Ranking 4 shapes of H₈⁷⁺

Shape I: Sites 1–8 are fixed in the xy plane at (0,0), (1,0), (1,1), (2,1), (3,1), (4,0), (4,1) and (5,0), in units of 0.9.
Shape II: Sites 1–8 are fixed in the xy plane at (0,0), (0,1), (1,0), (1,1), (2,0), (2,1), (3,1) and (3,2), in units of 0.9.
Shape III: Sites 1–8 are fixed in the xy plane at (0,1), (1,0), (1,1), (2,0), (2,1), (3,1), (3,2) and (4,1), in units of 0.9.
Shape IV: Sites 1–8 are fixed in the xy plane at (0,1), (1,0), (1,1), (1,2), (2,1), (2,2), (2,3) and (3,2), in units of 0.9.
Each site holds a proton. An electron in ℝ³ has H = −½Δ − Σ Zᵢ/rᵢ in atomic units, Zᵢ being the 8 charges and rᵢ its distances to them. How do I, II, III and IV rank by the ground energy E, and by E + U with the nuclear repulsion U?

Bounds are rounded outwards (lower ones down, upper ones up). Differences and the percentage come from the printed bounds.

First, each one's point group, its repulsion, and the upper bound from an atomic orbital exp(−Zᵢrᵢ) on the best site:
I (C₂v): U = 7/0.9 + 4/√1.62 + 2/1.8 + 4/√4.05 + 2/2.7 + 4/√8.1 + 2/3.6 + 2/√13.77 + 1/4.5 is in [17.4821, 17.4822]. Site 4 feels the potential 2/0.9 + 1/1.27 + 1/1.8 + 2/2.01 + 1/2.85 ≈ 4.91, and gives E ≤ −4.47.
II (Cs): U = 9/0.9 + 6/√1.62 + 3/1.8 + 5/√4.05 + 1/√6.48 + 1/2.7 + 2/√8.1 + 1/√10.53 is in [20.6393, 20.6394]. Site 4 feels the potential 3/0.9 + 2/1.27 + 1/1.8 + 1/2.01 ≈ 5.96, and gives E ≤ −5.06.
III (Cs): U = 8/0.9 + 6/√1.62 + 3/1.8 + 5/√4.05 + 1/√6.48 + 2/2.7 + 2/√8.1 + 1/3.6 is in [19.8682, 19.8683]. Site 5 feels the potential 3/0.9 + 2/1.27 + 2/1.8 ≈ 6.02, and gives E ≤ −5.10.
IV (D₂h): U = 8/0.9 + 8/√1.62 + 4/1.8 + 4/√4.05 + 2/√6.48 + 2/√8.1 is in [20.8725, 20.8726]. Site 3 feels the potential 4/0.9 + 1/1.27 + 2/2.01 ≈ 6.23, and gives E ≤ −5.13.

By Lieb's monotonicity theorem, E can't fall if none of the 28 distances shrinks.
E(II) ≤ E(I): sending II's sites 1–8 to I's 1, 2, 4, 3, 5, 7, 6, 8 stretches R₁₃ from 0.9 to 2.01, R₁₅ from 1.8 to 2.85, R₁₆ from 2.01 to 3.71, R₁₇ from 2.85 to 3.6, R₁₈ from 3.24 to 4.5, R₂₆ from 1.8 to 2.85 and 7 more.

Write E = −k²/2. Relative to −½Δ + k²/2, each k/rᵢ has the eigenvalue 1/n on the nth shell of Sturmians (hydrogen orbitals with exponent k) about its site. Raising these to 1/(N+1) past shell N can only strengthen the attraction, and dropping them only weaken it, so finite matrices enclose E (Birman–Schwinger). The table has these enclosures, and how many of the 6 pairs they order.
N | I | II | III | IV | by E | by E+U | time
2 | [−6.79, −3.41] | [−7.29, −4.36] | [−7.18, −4.16] | [−7.31, −4.44] | 0 | 0 | 0.1 s
4 | [−5.52, −4.69] | [−6.46, −5.98] | [−6.28, −5.76] | [−6.58, −6.20] | 3 | 5 | 0.2 s
6 | [−5.35, −5.16] | [−6.393, −6.326] | [−6.207, −6.132] | [−6.528, −6.479] | 6 | 6 | 0.3 s
9 | [−5.319, −5.289] | [−6.382, −6.369] | [−6.196, −6.181] | [−6.519, −6.507] | 6 | 6 | 2.9 s

With the best bounds above, the differences in E are II − IV in [0.125, 0.150], III − II in [0.173, 0.201] and I − III in [0.862, 0.907]. So IV < II < III < I. The widest enclosure is 2.5% of the least difference between IV and I, 1.188. The single orbitals wrongly put III below II. The differences in E + U are III − I in [1.479, 1.525], II − III in [0.570, 0.599] and IV − II in [0.083, 0.109]. So I < III < II < IV.